Sum-rule bounds on the polarizability of ScCl

ScCl has a bond of 2.23 Å, with z pointing from Sc to Cl. Ĥ is the Coulomb Hamiltonian of 8 electrons (30 more are frozen) in 8 orbitals: 10σ² 4π⁴ 11σ² of Hartree–Fock (RHF) in def2-TZVPD, and the 4 virtual combinations spanning their coupled response to an electric field along x. Its rounded integrals define a finite-basis problem, not the continuum one. Energies are in Eh, with totals counted from E(RHF) = −1219.308 Eh. The Fock levels are 10σ −0.496 (91% on Cl), 4π −0.459 (95% on Cl), 11σ −0.246 (99% on Sc), v₁ 0.024, v₂ 0.212, v₃ 0.213 and v₄ 0.263. Percentages are uncertified weights of orbitals on atoms and, below, of vectors in excitations i → a of the RHF determinant (only the largest are listed).

ψ is the lowest of 480 ¹A₁ states (in C₂v). An excited state n, at ω above it, has strength s = |⟨n|X|ψ⟩|², where X sums the electrons' coordinates. Bound α_xx = 2Σs/ω in atomic units, from the sums m_k = Σsωᵏ, which are expectation values in ψ, and a sharp floor under ω. Bounds are rounded outwards. Widths are taken from the printed bounds; other table entries, intermediate steps and diagnostics use unrounded values.

X takes ψ into 444 excited ¹B₁ states, as 55% 11σ → v₁, 20% 4π → v₂ and 11% 4π → v₄. The lowest (93% 11σ → v₁) has ω ≥ Δ = 0.111. Both ψ and Δ come from an untimed diagonalization, and are then verified. The sums are m₀ = 9.44927, m₁ = 2.92796, m₂ = 1.23115 and m₃ = 0.588714. Putting every ω at Δ gives Unsöld's α_xx ≤ 2m₀/Δ = 18.899/0.111 ≈ 171. The mean is a₁ = m₁/m₀ = 0.30986, so by convexity α_xx ≥ 18.899/0.30986 ≈ 60.9. With the variance b₁² = m₂/m₀ − a₁² ≈ 0.034276, the worst case is a 2×2 matrix with elements a₁, b₁ and a* that has one level at Δ. That needs a* = 0.111 + 0.034276/(0.30986 − 0.111) ≈ 0.2834, so α_xx ≤ 18.899/(0.30986 − 0.034276/0.2834) ≈ 100.1. From m₃ the true element is a₂ ≈ 0.3300, and 18.899/(0.30986 − 0.034276/0.3300) ≈ 91.7 is a lower bound again. In general the sums through m_2k fix k Lanczos steps, and α_xx = 2m₀/(a₁ − b₁²/(a₂ − b₂²/…)). As the derivatives of 1/ω alternate in sign, this is too low when cut off after a_k (Gauss), and too high when closed by the a* that puts a pole at Δ (Radau):
k | a_k | b_k | a* | α_xx ≥ | ≤ | width/middle
1 | 0.3099 | 0.1851 | 0.2834 | 60.9 | 100.1 | 49%
2 | 0.3300 | 0.1518 | 0.6056 | 91.7 | 98.3 | 6.9%
3 | 1.359 | 0.6851 | 0.7338 | 94.3 | 97.1 | 2.9%
4 | 0.8492 | 0.3236 | 1.018 | 96.35 | 96.92 | 0.59%
5 | 2.053 | 1.277 | 1.686 | 96.60 | 96.88 | 0.29%
6 | 2.309 | 0.5981 | 0.6852 | 96.753 | 96.843 | 0.093%
7 | 1.510 | 0.8470 | 0.9806 | 96.784 | 96.827 | 0.044%
8 | 2.149 | 1.031 | 1.021 | 96.795 | 96.817 | 0.023%

The 8 steps take 1 ms. At k = 2, Gauss puts the rounded strengths 4.981 at 0.135 and 4.469 at 0.505, and Radau 4.177 at 0.111, 4.767 at 0.444 and 0.505 at 0.691. The uncertified spectrum's main lines are 3.96 at 0.112 (93% 11σ → v₁), 1.19 at 0.274 (91% 11σ → v₃) and 3.23 at 0.516 (57% 4π → v₄). Radau's pole at Δ gives 77% of its bound, and the real level 73% of α_xx. The upper side has 22% of the unrounded slack. The oscillator strengths sum to 2m₁ = 5.86, against 8 active electrons.

For comparison, coupled Hartree–Fock with all electrons and all of def2-TZVPD gives α_xx = 116 (uncertified). At a frequency ν < 0.111, 2/ω becomes 1/(ω − ν) + 1/(ω + ν). At k = 8, the ν² coefficient of α_xx lies in [5858, 5880], and α_xx(ν) in:
ν | k = 1 | k = 2 | k = 8
0.033 | [61.6, 107.9] | [96.5, 105.7] | [103.767, 103.819]
0.067 | [63.9, 145.8] | [116, 142] | [137.38, 137.78]
0.1 | [68.0, 441.6] | [184, 424] | [381, 399]